From DQG towards DQG+T1+T2, one inequality at a time: pentazole (N₅H), (8e, 8o)

The model geometry is planar C2v, with these bond lengths in Å: N1–N2, N1–N5 1.32; N2–N3, N4–N5 1.27; N3–N4 1.32; N1–H 1.01. Angle: N5–N1–N2 110°. H is the Coulomb Hamiltonian of 8 electrons in the 8 natural orbitals of a ¹A₁ CASSCF/cc-pVDZ solution, with 14 inner orbitals (7 a₁, 2 b₁, 5 b₂) kept full. This finite model is defined by its integrals in double precision, and its lower bounds say nothing about the continuum.

Orbitals (C2v labels; main atomic weights):
1 (a₁): σ(N–N, N–H); N1 2s 57%, N2/N5 2p 27%
2 (a₁): σ(N1–H); N1 2p 59%, H 1s 22%
3 (b₂): σ(N1–N2, N1–N5); N2/N5 2p 52%, N1 2p 45%
4 (a₂): π(N2–N3, N4–N5); N2/N5 2p 74%, N3/N4 2p 25%
5 (b₁): π*(N–N); N2/N5 2p 61%, N1 2p 22%
6 (a₁): σ*(N1–N2, N1–N5); N2/N5 2p 45%, N1 2s 28%
7 (b₂): σ*(N1–N2, N1–N5); N1 2p 44%, N2/N5 2p 35%
8 (a₁): σ*(N1–H); H 1s 60%, N1 2p 22%

The determinant Φ with occupations |22220000⟩ lies at −272.7369 hartree. E is H's lowest singlet eigenvalue, in millihartree (mEh) from there, and −E will be called the correlation energy. Starting from the DQG lower bound, how much does each short violated inequality of type T1 or T2 buy?

Energy bounds are rounded outwards (lower ones down, upper ones up). The gaps and percentages that follow come from the printed numbers.

⟨H⟩ is linear in the one- and two-electron density matrices (the moments), so its minimum under conditions that every state obeys is a lower bound, here certified in interval arithmetic. The minimizing moments are called the optimum. With annihilators a, occupations n = a†a and their total N, ⟨B†B⟩ ≥ 0 for any linear combination B of monomials aa (D), a†a† (Q) or a†a (G). For aaa (T1) or a†aa (T2), the three-electron terms cancel in ⟨B†B + BB†⟩ ≥ 0. The moments are spin-invariant, and obey the sum rules ⟨X(N − 8)⟩ = ⟨XS_z⟩ = 0 for X = 1 or a†a.

Full CI (480 ¹A₁ functions) gives a state Ψ with the leading weights |22220000⟩ 0.948, |22202000⟩ 0.018, |22111100⟩ 0.0064, |22020020⟩ 0.0040, |20220002⟩ 0.0036, |12120110⟩ 0.0032 and occupations 1.987, 1.979, 1.973, 1.955, 0.045, 0.023, 0.020, 0.017. Ψ proves E ≤ −99.233 and is numerically exact, so a lower bound's gap to that is its own slack. DQG gives E ≥ −111.72, a gap of 13% of the correlation energy, and DQG+T1+T2 gives E ≥ −99.601 (0.37%, in 2.1 s). Each step below finds a few monomials that expose a violation in the last optimum, imposes the condition on all their combinations (a small block of its matrix), and minimizes again. Progress is given as a share of the way from DQG to DQG+T1+T2. Moments are uncertified, and those of the DQG optimum include the occupations 1.981, 1.976, 1.972, 1.950, 0.050, 0.025, 0.025, 0.021.

Step 1. The optimum violates T1 on orbitals 1 [σ(N–N, N–H)], 4 [π(N2–N3, N4–N5)] and 5 [π*(N–N)]. Take B₁ = a₅↑a₁↓a₁↑ and B₂ = a₅↑a₄↓a₄↑ (braces are anticommutators).
rounded mean of | Ψ | DQG
{B₁†, B₁} = n₁↑n₁↓n₅↑ + (1−n₁↑)(1−n₁↓)(1−n₅↑) = 1 − n₁↑ − n₁↓ − n₅↑ + n₁↑n₁↓ + n₁↑n₅↑ + n₁↓n₅↑ | 0.0238 | 0.0233
{B₂†, B₂} = n₄↑n₄↓n₅↑ + (1−n₄↑)(1−n₄↓)(1−n₅↑) | 0.0001 | −0.0002
{B₁†, B₂} = [n₅↑ + (1−n₅↑)]a†₁↑a†₁↓a₄↓a₄↑ = a†₁↑a†₁↓a₄↓a₄↑ | 0.0012 | 0.0074
The last column's −0.0002 for B₂ is already impossible, and the cross term makes it worse. For B = B₁ − 2B₂, ⟨B†B + BB†⟩ = 0.0233 − 4×0.0002 − 4×0.0074 = −0.0071, against 0.0194 in Ψ. Then E ≥ −111.49, up by 0.23, and 1.9% of the way.

Step 2. The optimum violates T1 on orbitals 1 [σ(N–N, N–H)], 3 [σ(N1–N2, N1–N5)] and 7 [σ*(N1–N2, N1–N5)]. Take B₁ = a₇↑a₁↓a₁↑ and B₂ = a₇↑a₃↓a₃↑.
rounded mean of | Ψ | after step 1
{B₁†, B₁} = n₁↑n₁↓n₇↑ + (1−n₁↑)(1−n₁↓)(1−n₇↑) = 1 − n₁↑ − n₁↓ − n₇↑ + n₁↑n₁↓ + n₁↑n₇↑ + n₁↓n₇↑ | 0.0087 | 0.0072
{B₂†, B₂} = n₃↑n₃↓n₇↑ + (1−n₃↑)(1−n₃↓)(1−n₇↑) | 0.0033 | −0.0003
{B₁†, B₂} = [n₇↑ + (1−n₇↑)]a†₁↑a†₁↓a₃↓a₃↑ = a†₁↑a†₁↓a₃↓a₃↑ | 0.0024 | 0.0043
The last column's −0.0003 for B₂ is already impossible, and the cross term makes it worse. For B = B₁ − 2B₂, ⟨B†B + BB†⟩ = 0.0072 − 4×0.0003 − 4×0.0043 = −0.0112, against 0.0123 in Ψ. Then E ≥ −111.39, up by 0.10, and 2.7% of the way.

Step 3. The optimum violates T2 on orbitals 2 [σ(N1–H)], 4 [π(N2–N3, N4–N5)], 5 [π*(N–N)] and 7 [σ*(N1–N2, N1–N5)]. Take B₁ = a†₅↓a₇↑a₅↑ and B₂ = a†₂↓a₅↑a₄↑.
rounded mean of | Ψ | after step 2
{B₁†, B₁} = n₅↑(1−n₅↓)n₇↑ + (1−n₅↑)n₅↓(1−n₇↑) = n₅↓ − n₅↑n₅↓ + n₅↑n₇↑ − n₅↓n₇↑ | 0.0040 | 0.0055
{B₂†, B₂} = (1−n₂↓)n₄↑n₅↑ + n₂↓(1−n₄↑)(1−n₅↑) | 0.0001 | −0.0005
{B₁†, B₂} = −[n₅↑ + (1−n₅↑)]a†₂↓a†₇↑a₅↓a₄↑ = −a†₂↓a†₇↑a₅↓a₄↑ | 0.0001 | 0.0033
The last column's −0.0005 for B₂ is already impossible, and the cross term makes it worse. For B = B₁ − 2B₂, ⟨B†B + BB†⟩ = 0.0055 − 4×0.0005 − 4×0.0033 = −0.0097, against 0.0040 in Ψ. Then E ≥ −111.35, up by 0.04, and 3.1% of the way.

Step 4. The optimum violates T2 on orbitals 3 [σ(N1–N2, N1–N5)], 4 [π(N2–N3, N4–N5)], 5 [π*(N–N)] and 6, 7 [σ*(N1–N2, N1–N5)]. Take B₁ = a†₅↑a₇↑a₆↑ and B₂ = a†₄↑a₇↑a₃↑.
rounded mean of | Ψ | after step 3
{B₁†, B₁} = (1−n₅↑)n₆↑n₇↑ + n₅↑(1−n₆↑)(1−n₇↑) = n₅↑ − n₅↑n₆↑ − n₅↑n₇↑ + n₆↑n₇↑ | 0.0208 | 0.0214
{B₂†, B₂} = n₃↑(1−n₄↑)n₇↑ + (1−n₃↑)n₄↑(1−n₇↑) | 0.0051 | 0.0030
{B₁†, B₂} = [n₇↑ + (1−n₇↑)]a†₄↑a†₆↑a₅↑a₃↑ = a†₄↑a†₆↑a₅↑a₃↑ | −0.0080 | −0.0109
In the last column the cross term's size exceeds the Cauchy–Schwarz limit √(0.0214×0.0030) = 0.0080. For B = B₁ + 2B₂, ⟨B†B + BB†⟩ = 0.0214 + 4×0.0030 − 4×0.0109 = −0.0102, against 0.0092 in Ψ. Then E ≥ −111.27, up by 0.08, and 3.7% of the way.

Step 5. The optimum violates T1 on orbitals 1 [σ(N–N, N–H)], 4 [π(N2–N3, N4–N5)] and 5 [π*(N–N)]. Take B₁ = a₄↑a₁↓a₁↑ and B₂ = a₅↓a₅↑a₄↑.
rounded mean of | Ψ | after step 4
{B₁†, B₁} = n₁↑n₁↓n₄↑ + (1−n₁↑)(1−n₁↓)(1−n₄↑) = 1 − n₁↑ − n₁↓ − n₄↑ + n₁↑n₁↓ + n₁↑n₄↑ + n₁↓n₄↑ | 0.9668 | 0.9688
{B₂†, B₂} = n₄↑n₅↑n₅↓ + (1−n₄↑)(1−n₅↑)(1−n₅↓) | 0.0001 | −0.0004
{B₁†, B₂} = [n₄↑ + (1−n₄↑)]a†₁↑a†₁↓a₅↓a₅↑ = a†₁↑a†₁↓a₅↓a₅↑ | −0.0075 | −0.0324
The last column's −0.0004 for B₂ is already impossible, and the cross term makes it worse. For B = B₁ + 18B₂, ⟨B†B + BB†⟩ = 0.9688 − 324×0.0004 − 36×0.0324 = −0.3272, against 0.7292 in Ψ. Then E ≥ −111.01, up by 0.26, and 5.9% of the way.

Step 6. The optimum violates T1 on orbitals 3 [σ(N1–N2, N1–N5)], 4 [π(N2–N3, N4–N5)] and 5 [π*(N–N)]. Take B₁ = a₅↓a₄↑a₃↑ and B₂ = a₅↑a₄↑a₃↓.
rounded mean of | Ψ | after step 5
{B₁†, B₁} = n₃↑n₄↑n₅↓ + (1−n₃↑)(1−n₄↑)(1−n₅↓) = 1 − n₃↑ − n₄↑ − n₅↓ + n₃↑n₄↑ + n₃↑n₅↓ + n₄↑n₅↓ | 0.0035 | 0.0026
{B₂†, B₂} = n₃↓n₄↑n₅↑ + (1−n₃↓)(1−n₄↑)(1−n₅↑) | 0.0002 | −0.0002
{B₁†, B₂} = [n₄↑ + (1−n₄↑)]a†₃↑a†₅↓a₅↑a₃↓ = a†₃↑a†₅↓a₅↑a₃↓ | 0.0006 | 0.0021
The last column's −0.0002 for B₂ is already impossible, and the cross term makes it worse. For B = B₁ − B₂, ⟨B†B + BB†⟩ = 0.0026 − 0.0002 − 2×0.0021 = −0.0018, against 0.0025 in Ψ. Then E ≥ −110.98, up by 0.03, and 6.1% of the way.

Step 7. The optimum violates T1 on orbitals 1 [σ(N–N, N–H)], 2 [σ(N1–H)], 3 [σ(N1–N2, N1–N5)] and 6 [σ*(N1–N2, N1–N5)]. Take B₁ = a₆↑a₃↑a₁↑ and B₂ = a₆↑a₃↑a₂↑.
rounded mean of | Ψ | after step 6
{B₁†, B₁} = n₁↑n₃↑n₆↑ + (1−n₁↑)(1−n₃↑)(1−n₆↑) = 1 − n₁↑ − n₃↑ − n₆↑ + n₁↑n₃↑ + n₁↑n₆↑ + n₃↑n₆↑ | 0.0028 | 0.0019
{B₂†, B₂} = n₂↑n₃↑n₆↑ + (1−n₂↑)(1−n₃↑)(1−n₆↑) | 0.0030 | 0.0012
{B₁†, B₂} = [n₃↑n₆↑ − (1−n₃↑)(1−n₆↑)]a†₁↑a₂↑ = −(1 − n₃↑ − n₆↑)a†₁↑a₂↑ | −0.0027 | −0.0030
In the last column the cross term's size exceeds the Cauchy–Schwarz limit √(0.0019×0.0012) = 0.0015. For B = B₁ + B₂, ⟨B†B + BB†⟩ = 0.0019 + 0.0012 − 2×0.0030 = −0.0029, against 0.0004 in Ψ. Then E ≥ −110.80, up by 0.18, and 7.6% of the way.

Step 8. The optimum violates T1 on orbitals 2 [σ(N1–H)], 3 [σ(N1–N2, N1–N5)], 4 [π(N2–N3, N4–N5)], 5 [π*(N–N)] and 7 [σ*(N1–N2, N1–N5)]. Take B₁ = a₅↑a₃↑a₂↑ and B₂ = a₇↑a₄↑a₃↑.
rounded mean of | Ψ | after step 7
{B₁†, B₁} = n₂↑n₃↑n₅↑ + (1−n₂↑)(1−n₃↑)(1−n₅↑) = 1 − n₂↑ − n₃↑ − n₅↑ + n₂↑n₃↑ + n₂↑n₅↑ + n₃↑n₅↑ | 0.0208 | 0.0213
{B₂†, B₂} = n₃↑n₄↑n₇↑ + (1−n₃↑)(1−n₄↑)(1−n₇↑) | 0.0035 | 0.0003
{B₁†, B₂} = −[n₃↑ + (1−n₃↑)]a†₂↑a†₅↑a₇↑a₄↑ = −a†₂↑a†₅↑a₇↑a₄↑ | −0.0038 | −0.0067
In the last column the cross term's size exceeds the Cauchy–Schwarz limit √(0.0213×0.0003) = 0.0025. For B = B₁ + 3B₂, ⟨B†B + BB†⟩ = 0.0213 + 9×0.0003 − 6×0.0067 = −0.0162, against 0.0295 in Ψ. Then E ≥ −110.68, up by 0.12, and 8.6% of the way.

Some later steps, taken in the same way:
step | type | the block's lowest eigenvalue | E ≥ | of the way | gap over −E
10 | T2 | −0.0012 | −110.56 | 9.6% | 11%
15 | T2 | −0.00083 | −109.71 | 17% | 11%
20 | T2 | −0.00094 | −109.36 | 19% | 10%
30 | T1 | −0.00055 | −108.79 | 24% | 9.6%
40 | T2 | −0.00057 | −108.46 | 27% | 9.3%

At step 10, withdrawing the block of step 1, 2, 3, 4, 5, 6, 7 or 8 would cost 0.13, 0.05, 0.01, 0.20, 0.17, 0.03, 0.34 or 0.14 mEh. After step 40, the whole matrices still have an eigenvalue of −0.0042 in T1 and −0.0061 in T2.